The first electron miniband of a GaAs/AlGaAs superlattice with four layers in 13.4 nm

At zero in-plane momentum, an electron's envelope u(z) has H = −(d/dz) p (d/dz) + V, with p = (38.1/m) meV nm² for a relative mass m. These model layers repeat without end:

layer | material | d (nm) | V (meV) | m
1 | Al0.4Ga0.6As | 1.2 | 330 | 0.1
2 | GaAs | 4 | 0 | 0.067
3 | Al0.4Ga0.6As | 1.2 | 330 | 0.1
4 | GaAs | 7 | 0 | 0.067

Enclose miniband 1 for all Bloch vectors, in meV.

All bounds are rounded outwards (lower ones down, upper ones up). Widths, gaps and percentages come from the printed bounds.

A free (Neumann) cut lets u jump, so it can only lower the levels. A hard (Dirichlet) one forces u = 0, and can only raise them. Neither leaves any dependence on the Bloch vector. Cutting all four interfaces leaves boxes with levels V + p(jπ/d)², from j = 0 if free and j = 1 if hard. Here p ≈ 381, 569, 381, 569 and pπ²/d² ≈ 2611, 351, 2611, 115. Rounded outwards, the free levels start 0, 0 and the hard ones 115, 351.

Cutting through the middles of layers 1 and 3 leaves two wells.

between layers | lowest free levels ≥ | lowest hard levels ≤
1 and 3 | 62.7 | 179.4
3 and 1 | 34.3, 163.0 | 75.7, 305.3

Sorted, these put miniband 1 in [34.3, 75.7] and miniband 2 above 62.7, which doesn't separate them.

Each level is certified by a count. A layer's solution with end values u and w gives ⟨H − E⟩ = a(u² + w²) − 2buw, where q = √(|E − V|/p), a = pq cot qd and b = pq/sin qd (hyperbolic if E < V). Adding these forms gives an exact Schur complement, a cyclic matrix in which neighbouring interfaces couple by −b (the last by +b if u is antiperiodic). So the levels below E number Σ ⌊qd/π⌋, over layers with E > V, plus that matrix's negative pivots (Wittrick–Williams).

By Floquet theory the bottom of miniband 1 is the first periodic level. At E = 41.4, with p and q unrounded in the later columns:

layer | E − V | q | qd | a | b
1 | −288.6 | 0.8703 | 1.044 | 425.33 | 266.37
2 | 41.4 | 0.2698 | 1.079 | 82.14 | 174.04
3 | −288.6 | 0.8703 | 1.044 | 425.33 | 266.37
4 | 41.4 | 0.2698 | 1.889 | −50.50 | 161.53

From the interface before layer 1, the diagonal is 374.83, 507.47, 507.47, 374.83 and the corner entry −161.53. These rounded entries have pivots 375, 318, 412, 1.0, of the same signs as the exact ones, so the count is 0 + 0 = 0 and the bottom is above 41.4.

The top of miniband 1 is the first antiperiodic level. At E = 52.8:

layer | E − V | q | qd | a | b
1 | −277.2 | 0.8530 | 1.024 | 421.335 | 268.160
2 | 52.8 | 0.3047 | 1.219 | 63.633 | 184.592
3 | −277.2 | 0.8530 | 1.024 | 421.335 | 268.160
4 | 52.8 | 0.3047 | 2.133 | −109.168 | 204.799

From the interface before layer 1, the diagonal is 312.167, 484.968, 484.968, 312.167 and the corner entry 204.799. These rounded entries have pivots 312, 255, 351, −0.061, of the same signs as the exact ones, so the count is 0 + 1 = 1 and the top is below 52.8.

Bisecting on the same count gives the levels for each choice of cut:

cut at | bottom ≥ | top ≤ | excess over the last row's width | time
every interface | 0 | 115 | 913% | –
every barrier | 34.3 | 75.7 | 265% | 0.2 s
middle of layer 1 only | 39.3 | 58.7 | 71% | 57 ms on average
middle of layer 2 only | 41.45 | 52.80 | none to these digits | –
middle of layer 3 only | 39.3 | 58.7 | 71% | –
middle of layer 4 only | 41.4 | 92.2 | 348% | –
no cut | 41.45 | 52.80 | – | 49 ms

The free cut in layer 1 loses about 2.2 at the bottom. Adding γu² just after it and subtracting γu² just before it changes nothing in the uncut crystal, but makes the bound 40.87 at γ = −39, 41.45 at γ = −77 and 36.88 at γ = −150 meV nm. These γ are chosen from the uncut crystal's edge state, as about half, once and twice its p(du/dz)/u ≈ −77.2 there.

With no cut, the bottom is also at most 41.46 and the top at least 52.79, so the width lies in [11.33, 11.35]. Miniband 2 starts in [92.12, 92.13], so the gap above lies in [39.32, 39.34].